Density-matrix bounds for triplet stannylene (SnH₂) as the Sn–H1 bond stretches, (6e, 6o)

The model geometry, chosen for the triplet, is C2v, with these bond lengths in Å: each Sn–H 1.72. Angle: H1–Sn–H2 119°. From there Sn–H1 is set to r = 1.5, 1.72, 2.1, 2.5, 2.9, 3.4 and 4.3 Å, the pieces moving rigidly. At each point H is the Coulomb Hamiltonian of 6 electrons in the 6 natural orbitals of a ³A″ CASSCF/def2-SVP (core potential on Sn) solution, with 9 inner orbitals (6 a′, 3 a″) kept full. This finite model is defined by its integrals in double precision, and its lower bounds say nothing about the continuum.

Orbitals at 1.72 Å (Cs labels; main atomic weights):
1 (a′): σ(Sn–H); Sn 5s 54%, H 1s 40%
2 (a′): σ(Sn–H); H 1s 59%, Sn 5p 39%
3 (a′): on Sn; Sn 5p 58%, Sn 5s 27%
4 (a″): Sn 5pπ
5 (a′): σ*(Sn–H); H 1s 45%, Sn 5p 35%
6 (a′): σ*(Sn–H); Sn 5p 55%, H 1s 40%

E(r) is H's lowest triplet eigenvalue, in millihartree (mEh) from −214.443 hartree. The correlation energy will mean its depth below Φ, the high-spin determinant of these orbitals with most weight in that state. How do the lower bounds hold up along this path, and what do they prove about its shape?

Energy bounds are rounded outwards (lower ones down, upper ones up). The gaps and percentages that follow come from the printed numbers, and are rounded up where marked ≤.

⟨H⟩ is linear in the one- and two-electron density matrices (the moments), so its minimum under conditions that every state obeys is a lower bound, here certified in interval arithmetic. The minimizing moments are called the optimum. With annihilators a, occupations n = a†a and their total N, ⟨B†B⟩ ≥ 0 for any linear combination B of monomials aa (D), a†a† (Q) or a†a (G). For aaa (T1) or a†aa (T2), the three-electron terms cancel in ⟨B†B + BB†⟩ ≥ 0. With S_z = S = 1, the sum rules are ⟨X(N↑ − 4)⟩ = ⟨X(N↓ − 2)⟩ = ⟨XS₊⟩ = 0 for X = 1 or a†a.

Full CI gives the trial state Ψ (³A″), which is numerically exact, so the gaps below are the lower bounds' own slack.
r | natural occupations | weight of Φ | correlation energy | E ≤
1.5 Å | 1.98 1.96 1.00 1.00 0.03 0.02 | 0.97 | 32.0 | −17.474
1.72 Å | 1.98 1.96 1.00 1.00 0.04 0.02 | 0.96 | 35.3 | −35.582
2.1 Å | 1.97 1.93 1.01 1.00 0.06 0.03 | 0.94 | 44.7 | −18.492
2.5 Å | 1.97 1.88 1.01 1.00 0.11 0.03 | 0.90 | 57.9 | 8.521
2.9 Å | 1.98 1.93 1.00 1.00 0.07 0.03 | 0.94 | 35.5 | 20.089
3.4 Å | 1.98 1.94 1.00 1.00 0.05 0.03 | 0.96 | 31.0 | 20.520
4.3 Å | 1.98 1.94 1.00 1.00 0.05 0.03 | 0.96 | 30.9 | 20.088

Lower bounds, with each gap as a share of the correlation energy:
r | DQ | DQG | DQG+T1 | DQG+T1+T2
1.5 Å | −31.92 (45%) | −18.915 (4.5%) | −17.579 (0.33%) | −17.477 (0.0094%)
1.72 Å | −51.36 (45%) | −37.195 (4.6%) | −35.714 (0.37%) | −35.586 (0.011%)
2.1 Å | −37.08 (42%) | −20.459 (4.4%) | −18.696 (0.46%) | −18.501 (0.020%)
2.5 Å | −13.7 (38%) | 6.23 (4.0%) | 8.169 (0.61%) | 8.506 (0.026%)
2.9 Å | −1.3 (60%) | 18.490 (4.5%) | 19.878 (0.59%) | 20.081 (0.023%)
3.4 Å | 1.93 (60%) | 19.331 (3.8%) | 20.407 (0.36%) | 20.518 (≤ 0.0065%)
4.3 Å | 2.78 (56%) | 18.970 (3.6%) | 20.002 (0.28%) | 20.086 (≤ 0.0065%)
mean seconds | 0.2 | 0.3 | 0.5 | 3.3

Next is the DQG optimum, uncertified. An eigenvalue is the least value of a condition's mean square over B with coefficients of norm 1 (– if above −10⁻⁵).
r | DQG gap | largest difference from Ψ's occupations | T1 eigenvalue | T2 eigenvalue | gap closed by T1
1.5 Å | 1.441 | 0.0018 | −0.0033 | −0.0055 | 93%
1.72 Å | 1.613 | 0.0019 | −0.0039 | −0.0061 | 92%
2.1 Å | 1.967 | 0.0041 | −0.0053 | −0.0082 | 90%
2.5 Å | 2.291 | 0.0071 | −0.0069 | −0.011 | 85%
2.9 Å | 1.599 | 0.0083 | −0.0043 | −0.0067 | 87%
3.4 Å | 1.189 | 0.0054 | −0.0035 | −0.0056 | 90%
4.3 Å | 1.118 | 0.0052 | −0.0037 | −0.0057 | 92%

At 1.72 Å, Ψ has the leading weights |221100⟩ 0.964, |111111⟩ 0.0071, |201120⟩ 0.0059 (digits are occupations of that point's natural orbitals, in order). The DQG optimum violates T1, for example on orbitals 2 [σ(Sn–H)], 3 [on Sn] and 5, 6 [σ*(Sn–H)]. Take B₁ = a₆↓a₅↓a₂↑ and B₂ = a₆↓a₃↓a₂↑ (braces are anticommutators).
rounded mean of | Ψ | DQG
{B₁†, B₁} = n₂↑n₅↓n₆↓ + (1−n₂↑)(1−n₅↓)(1−n₆↓) = 1 − n₂↑ − n₅↓ − n₆↓ + n₂↑n₅↓ + n₂↑n₆↓ + n₅↓n₆↓ | 0.0065 | 0.0072
{B₂†, B₂} = n₂↑n₃↓n₆↓ + (1−n₂↑)(1−n₃↓)(1−n₆↓) | 0.0080 | 0.0047
{B₁†, B₂} = [n₂↑n₆↓ − (1−n₂↑)(1−n₆↓)]a†₅↓a₃↓ = −(1 − n₂↑ − n₆↓)a†₅↓a₃↓ | 0.0069 | 0.0072
In the last column the cross term's size exceeds the Cauchy–Schwarz limit √(0.0072×0.0047) = 0.0058. For B = B₁ − B₂, ⟨B†B + BB†⟩ = 0.0072 + 0.0047 − 2×0.0072 = −0.0025, against 0.0007 in Ψ. Alone, this 2×2 block gives E ≥ −37.143, closing 3.2% of the gap.

That optimum also violates T2, for example on orbitals 2 [σ(Sn–H)], 3 [on Sn] and 5, 6 [σ*(Sn–H)]. Take B₁ = a†₂↓a₆↑a₅↑, B₂ = a†₃↓a₆↑a₂↑ and B₃ = a†₅↓a₆↑a₂↑.
rounded mean of | Ψ | DQG
{B₁†, B₁} = (1−n₂↓)n₅↑n₆↑ + n₂↓(1−n₅↑)(1−n₆↑) = n₂↓ − n₂↓n₅↑ − n₂↓n₆↑ + n₅↑n₆↑ | 0.9646 | 0.9687
{B₂†, B₂} = n₂↑(1−n₃↓)n₆↑ + (1−n₂↑)n₃↓(1−n₆↑) | 0.0095 | 0.0088
{B₃†, B₃} = n₂↑(1−n₅↓)n₆↑ + (1−n₂↑)n₅↓(1−n₆↑) | 0.0090 | 0.0055
{B₁†, B₂} = [n₆↑ + (1−n₆↑)]a†₃↓a†₅↑a₂↓a₂↑ = a†₃↓a†₅↑a₂↓a₂↑ | −0.0642 | −0.0717
{B₁†, B₃} = −[n₆↑ + (1−n₆↑)]a†₅↑a†₅↓a₂↓a₂↑ = −a†₅↑a†₅↓a₂↓a₂↑ | 0.0759 | 0.0728
{B₂†, B₃} = −[n₂↑n₆↑ − (1−n₂↑)(1−n₆↑)]a†₅↓a₃↓ = (1 − n₂↑ − n₆↑)a†₅↓a₃↓ | −0.0027 | −0.0031
For B = B₁ + 4B₂ − 8B₃, the last column gives ⟨B†B + BB†⟩ = 0.9687 + 16×0.0088 + 64×0.0055 − 8×0.0717 − 16×0.0728 + 64×0.0031 = −0.0785, against 0.1374 in Ψ. Alone, this 3×3 block gives E ≥ −37.171, closing 1.5% of the gap.

At 2.5 Å, where the DQG gap is largest in mEh, Ψ has the leading weights |221100⟩ 0.895, |211110⟩ 0.051, |201120⟩ 0.014. The DQG optimum violates T1, for example on orbitals 1 [σ(Sn–H2)], 2 [σ(Sn–H1)], 3 [σ*(Sn–H1)] and 6 [σ*(Sn–H2)]. Take B₁ = a₆↑a₃↓a₁↓ and B₂ = a₆↑a₂↓a₁↓.
rounded mean of | Ψ | DQG
{B₁†, B₁} = n₁↓n₃↓n₆↑ + (1−n₁↓)(1−n₃↓)(1−n₆↑) = 1 − n₁↓ − n₃↓ − n₆↑ + n₁↓n₃↓ + n₁↓n₆↑ + n₃↓n₆↑ | 0.0027 | 0.0019
{B₂†, B₂} = n₁↓n₂↓n₆↑ + (1−n₁↓)(1−n₂↓)(1−n₆↑) | 0.0005 | −0.0002
{B₁†, B₂} = [n₁↓n₆↑ − (1−n₁↓)(1−n₆↑)]a†₃↓a₂↓ = −(1 − n₁↓ − n₆↑)a†₃↓a₂↓ | 0.0003 | 0.0014
The last column's −0.0002 for B₂ is already impossible, and the cross term makes it worse. For B = B₁ − 2B₂, ⟨B†B + BB†⟩ = 0.0019 − 4×0.0002 − 4×0.0014 = −0.0045, against 0.0035 in Ψ. Alone, this 2×2 block gains next to nothing.

That optimum also violates T2, for example on orbitals 4 [Sn 5pπ] and 5 [σ*(Sn–H1)]. For B = a†₅↓a₄↓a₄↑, {B†, B} = n₄↑n₄↓(1−n₅↓) + (1−n₄↑)(1−n₄↓)n₅↓ = n₅↓ + n₄↑n₄↓ − n₄↑n₅↓ − n₄↓n₅↓ has the rounded mean 0.0000 in Ψ, but −0.0005 in that optimum. Alone, this inequality gains next to nothing.

At 4.3 Å, Ψ has the leading weights |221100⟩ 0.960, |201120⟩ 0.020, |021102⟩ 0.0061. The DQG optimum violates T2, for example on orbitals 1 [σ(Sn–H2)], 4 [Sn 5pπ] and 6 [σ*(Sn–H2)]. Take B₁ = a†₁↓a₆↓a₄↓ and B₂ = a†₆↑a₆↓a₄↑.
rounded mean of | Ψ | DQG
{B₁†, B₁} = (1−n₁↓)n₄↓n₆↓ + n₁↓(1−n₄↓)(1−n₆↓) = n₁↓ − n₁↓n₄↓ − n₁↓n₆↓ + n₄↓n₆↓ | 0.9813 | 0.9828
{B₂†, B₂} = n₄↑(1−n₆↑)n₆↓ + (1−n₄↑)n₆↑(1−n₆↓) | 0.0014 | 0.0014
{B₁†, B₂} = [n₆↓ + (1−n₆↓)]a†₄↓a†₆↑a₄↑a₁↓ = a†₄↓a†₆↑a₄↑a₁↓ | −0.0325 | −0.0494
In the last column the cross term's size exceeds the Cauchy–Schwarz limit √(0.9828×0.0014) = 0.0371. For B = B₁ + 15B₂, ⟨B†B + BB†⟩ = 0.9828 + 225×0.0014 − 30×0.0494 = −0.1842, against 0.3213 in Ψ. Alone, this 2×2 block, the better of two tried, gives E ≥ 19.047, closing 6.9% of the gap.

One point's lower bound and another's upper bound enclose E(4.3 Å) − E(1.72 Å), which the trial energies put at 55.67.
conditions | at least | at most | width over that
DQG | 18.970 − (−35.582) = 54.552 | 20.088 − (−37.195) = 57.283 | 4.9%
DQG+T1 | 20.002 − (−35.582) = 55.584 | 20.088 − (−35.714) = 55.802 | 0.39%
DQG+T1+T2 | 20.086 − (−35.582) = 55.668 | 20.088 − (−35.586) = 55.674 | 0.011%
DQG proves that 1.72 Å is the lowest of these points in this orbital space, whereas DQ cannot rule out 2.1 Å.